An interlayer exciton above a metal gate

The carriers' planes are d = 0.25 apart, and the nearer is 5 from the gate, so v = 1/√(r² + 0.0625) − 1/√(r² + 105.0625). In excitonic units the relative motion in the continuum plane has H = −½∇² + V, with V = −v. Enclose E, the lowest level with angular momentum m = 0.

Bounds are rounded outwards (lower ones down, upper ones up), and coefficients so as to raise the parabola. Gaps and percentages come from the printed numbers.

Near 0, v ≈ 160/41, and far out v ≈ 52.5/r³. Since V ≥ −1/r, the Coulomb level with no nodes, n = 1/2, gives E ≥ −1²/(2·0.5²) = −2. V is concave in r², so it lies below the parabola −1.21 + 0.3479r² that touches at r = 1.1. Its frequency is ω = √0.6958, so E ≤ −1.21 + ω ≤ −0.375.

The positive function ψ = (r + 0.19)^(0.247) exp(−1.3r) has
  Hψ/ψ = V − 0.845 + 0.9711/(r + 0.19) + 0.0929955/(r + 0.19)².
Interval arithmetic shows that this exceeds −0.959 everywhere, so by Barta's theorem E does too.
Some values, each from the unrounded v:
r | r·v | V | parabola | Hψ/ψ
0.03 | 0.116 | −3.87 | −1.21 | 1.62
0.09 | 0.330 | −3.67 | −1.21 | 0.143
0.2 | 0.605 | −3.03 | −1.20 | −0.770
0.5 | 0.846 | −1.69 | −1.12 | −0.934
0.7 | 0.874 | −1.25 | −1.04 | −0.884
0.9 | 0.876 | −0.973 | −0.928 | −0.849
1 | 0.873 | −0.873 | −0.862 | −0.836
2 | 0.801 | −0.400 | 0.182 | −0.783
5 | 0.560 | −0.112 | 7.49 | −0.767

Temple's E ≥ ⟨H⟩ − variance/(ρ − ⟨H⟩) needs a floor ρ under all but one level of m = 0. Counting nodes in a staircase below V gives ρ = −0.084. The trial φ = (1 + 1.9r)exp(−1.9r) has Hφ = (3.61 − 3.4295r)exp(−1.9r) + Vφ, so ⟨H⟩ ≈ 0.6017 − 1.4197 = −0.8180, the first term being kinetic, with variance 0.0109. Subtracting 0.0109/0.734 gives E ≥ −0.833.

Lehmann's and Ritz's bounds from (1 + αr)exp(−αr), with a geometric sequence of α chosen afresh in each row. The moments (uncertified) are Ritz's, and the variance is that of the mixture with the highest Temple bound. Gaps are relative to the binding at the best upper bound.
functions | first α | ratio | ⟨r⟩ | ⟨v⟩ | variance | lower | upper | gap/binding | seconds, given the α
1 | 1.9 | – | 0.819 | 1.42 | 0.011 | −0.833 | −0.818 | 0.018 | 0.03
2 | 1.4 | 1.5 | 0.895 | 1.34 | 0.0038 | −0.8290 | −0.8247 | 0.0052 | 0.03
3 | 1.7 | 2 | 0.880 | 1.36 | 0.0015 | −0.8261 | −0.8244 | 0.0021 | 0.2
5 | 0.9 | 2 | 0.901 | 1.34 | 8.4e-4 | −0.82529 | −0.82503 | 3.2e-4 | 0.05
8 | 1 | 1.5 | 0.902 | 1.34 | 3.6e-7 | −0.82520346 | −0.82520332 | 1.7e-7 | 0.06

So −0.82520346 ≤ E ≤ −0.82520332. Half of the variance comes from r < 1.6 with one function, and from r < 3.7 with 8. Relative to the binding energy, the earlier lower bounds fall short of the best upper one by 142% (Coulomb) and 16% (Barta).

Some low levels:
m, level | lower | upper
0, 1 | −0.82521 | −0.82520
1, 1 | −0.12169 | −0.12167
0, 2 | −0.07966 | −0.07965
2, 1 | −0.00465 | −0.00464
1, 2 | −0.00883 | −0.00882
0, 3 | −0.00531 | −0.00530
So 2p lies at least 0.042 below 2s, with which 1/r makes it degenerate. The first two s levels' upper bounds give binding energies in the ratio 10, against 9 for 1/r.